Is there a gap in a four-state chain with the moves 01 ↔ 10, 03 ↔ 12 and 13 ↔ 22?

Each site of an infinite chain has the states |0⟩, |1⟩, |2⟩, |3⟩, and H = Σhᵢ, where hᵢ acts on 2 consecutive sites as 3P₁ + 2P₂ + 2P₃ + P₄, with orthogonal projectors on
P₁: |01⟩ − 2|10⟩
P₂: |03⟩ − 2|12⟩
P₃: 2|13⟩ + |22⟩
P₄: |23⟩
Bound Δ, the infimum of the positive spectrum over all finite defects and domain walls between zero-energy states.

All bounds are rounded outwards (lower ones down, upper ones up). The percentage width comes from the printed bounds.

The moves conserve the count N(1) + 2N(2) + 3N(3). Up to period 3, the repeating patterns on which no term acts are 0, 1, 3, 02 and 002.

Upper bounds. H maps a finite defect in such patterns only to other shapes and positions of it, and any positive level among these is at least Δ (z is the Bloch phase per step, tried at ±1). A search of hundreds of defects for low levels gave these examples:
- …333 1 333… and …333 22 333… form a closed class, which stays in place. On it 5H = [[8,4], [4,7]]. Here the lowest level is (15 − √65)/10 ≤ 0.6938.
- …000 1 000… only hops, in steps of 1. On it 5H = 15 − 6z − 6z⁻¹. At z = 1 this is 3/5.
- …333 0 333… and …333 12 333… form a closed class, which stays in place. On it 5H = [[2,−4], [−4,13]]. Here the lowest level is (15 − √185)/10 ≤ 0.139853.

On 3 sites, h₁+h₂ splits the strings on which it acts into connected classes:
001 010 100 (and 1 more with this spectrum): [[3,−6,0], [−6,15,−6], [0,−6,12]]/5, eigenvalues 0, 9/5, 21/5
003 012 102: [[2,−4,0], [−4,11,−6], [0,−6,12]]/5, eigenvalues 0, 7/5, 18/5
013 022 103 112: [[11,4,−6,0], [4,2,0,0], [−6,0,14,−4], [0,0,−4,8]]/5, characteristic polynomial x(x − 2)(25x² − 125x + 102), eigenvalues 0, (25 − √217)/10, 2, (25 + √217)/10
023 (and 5 more with this spectrum): 1
030 120 (and 6 more with this spectrum): [[2,−4], [−4,8]]/5, eigenvalues 0, 2
032 113 122: [[2,0,−4], [0,8,4], [−4,4,10]]/5, eigenvalues 0, 6/5, 14/5
033 123: [[2,−4], [−4,13]]/5, characteristic polynomial 5x² − 15x + 2, eigenvalues (15 − √185)/10, (15 + √185)/10
132 213 222: [[8,0,4], [0,8,4], [4,4,4]]/5, eigenvalues 0, 8/5, 12/5
133 223: [[8,4], [4,7]]/5, characteristic polynomial 5x² − 15x + 8, eigenvalues (15 − √65)/10, (15 + √65)/10
201 210 (and 1 more with this spectrum): [[3,−6], [−6,12]]/5, eigenvalues 0, 3

A short certificate, checked exactly, is M = 0.57{h₁,h₂} + 0.43{h₂,h₃} + {h₁,h₃} + ΣᵢΣ_P aᵢ(P) g(P) Pᵢ ≥ 0, where h = Σg(P) P:
projector | g | a₁, a₂, a₃ | g − Σa
P₁ | 3 | 0.94, 1.78, 0.21 | 0.07
P₂ | 2 | 0.95, 0.8, 0.18 | 0.07
P₃ | 2 | 0.25, 0.7, 0.98 | 0.07
P₄ | 1 | 0.01, 0.55, 0.37 | 0.07
The anticommutators have total weight 1 at each distance up to 2, as in H², and farther terms commute and have products ≥ 0. So the translates of M add up to at most H² − 0.07H, and Δ ≥ 0.07.

Lower bounds. Let εₘ be the least nonzero level of m consecutive terms with open ends. Terms more than 1 apart commute, so their products are ≥ 0, and ‖h‖ ≤ 3. Squaring the block and adding its translates, as Knabe did, then gives Δ ≥ (mεₘ − 3)/(m − 1), which no length below makes positive. More flexibly, a semidefinite program makes Σᵢⱼhᵢhⱼ/(m − |i − j|) − γΣhᵢ/m + Y⊗1 − 1⊗Y ≥ 0 on the block, where Y acts on the excited states of m − 1 terms, within each class of strings that they connect. Over all translates Y cancels and only distant products are missing, so H² ≥ γH and Δ ≥ γ.
m | largest matrix | εₘ ≥ | in the class of | unknowns in Y | γ | seconds
2 | 4 | 0.1398 | 033 | 4 | fails (≈ −0.044) | 0.04
3 | 7 | 0.1398 | 0330 | 42 | 0.1371 | 0.4
4 | 14 | 0.1398 | 02033 | 314 | 0.139852 | 1
5 | 27 | 0.1398 | 002033 | – | not run | 0.5

What mattered at m = 4. Each version of that inequality is limited by a worst block state (uncertified), whose products at distance 0, 1, … add up to about the best γ, in units of its energy. With Y = 0 it has 17, 42, 28, 13% of its energy on successive terms (averaged over degenerate states), whereas Y forces equal shares.
version | % of its energy in the leading parts of h | products by distance | γ
Y = 0 | P₄: 64, P₂: 36 | 1.358, −1.617, ≈0, ≈0 | none
no products beyond distance 1 | P₄: 53, P₂: 36, P₁: 11 | 1.5862, −1.5509 | 0.0353
full | P₄: 68, P₂: 32 | 1.316, −1.176, ≈0, ≈0 | 0.139852

So 0.139852 ≤ Δ ≤ 0.139853, a width of under 0.001% of the upper bound.